Ground-state positivity for a multi-spin Ising model in a transverse field on two triangles that share a side

Each site has a spin ½ with Pauli matrices X, Y, Z, and a string is a product of these. Without a trial state, bound ⟨O⟩ from below in every ground state, for
  (a) H = 3Z₁Z₂Z₃ + 3Z₂Z₃Z₄ − X₁ − X₂ − X₃ − X₄
    O = X₁
  (b) H = Z₁Z₂Z₃ + Z₂Z₃Z₄ − X₁ − 3X₂ − 3X₃ − X₄
    O = X₃

Lower bounds are rounded down. Percentages come from the rounded numbers as printed.

(a) No operator A can lower a ground state's energy E₀, so ⟨A†[H, A]⟩ = ⟨A†(H − E₀)A⟩ ≥ 0. Write Re for the Hermitian part. Take
  A₁ = Y₁ + 3iZ₁
    [H, A₁] = −6iX₁Z₂Z₃ − 2iZ₁ − 6Y₁
    Re(A₁†[H, A₁]) = −12 − 6Z₁Z₂Z₃ + 20X₁
Let W = Re(A₁†[H, A₁]), and compare it with O term by term:
operator | coefficient in W | in 20·O
X₁ | 20 | 20
Z₁Z₂Z₃ | −6 | 0
1 | −12 | 0
So 20·O = W + 12 + 6Z₁Z₂Z₃. As ⟨W⟩ ≥ 0 and no string's mean exceeds 1 in size, ⟨O⟩ ≥ (12 − 6)/20 = 3/10 = 0.3.

Numerically (uncertified) the mean is 0.505, of which the bound proves 59%.

(b) Squares have nonnegative means in any state. Take
  A₁ = 9Z₃ − 7iY₃
    [H, A₁] = −14Z₁Z₂X₃ − 14Z₂X₃Z₄ + 54iY₃ − 42Z₃
    Re(A₁†[H, A₁]) = −756 − 98Z₁Z₂Z₃ − 98Z₂Z₃Z₄ + 780X₃
  A₂ = 6 − 7X₃ + 2iZ₁Z₂Y₃ + 2iZ₂Y₃Z₄
    A₂†A₂ = 93 − 84X₃ + 28Z₁Z₂Z₃ + 28Z₂Z₃Z₄ + 8Z₁Z₄
Let W = 2Re(A₁†[H, A₁]) + 7A₂†A₂:
operator | in W | in 972·O
X₃ | 2·780 + 7·(−84) = 972 | 972
Z₁Z₂Z₃ | 2·(−98) + 7·28 = 0 | 0
Z₂Z₃Z₄ | 2·(−98) + 7·28 = 0 | 0
Z₁Z₄ | 7·8 = 56 | 0
1 | 2·(−756) + 7·93 = −861 | 0
So 972·O = W + 861 − 56Z₁Z₄. Thus ⟨O⟩ ≥ (861 − 56)/972 = 805/972 ≥ 0.8281.

Numerically the mean is 0.979, of which the bound proves 85%.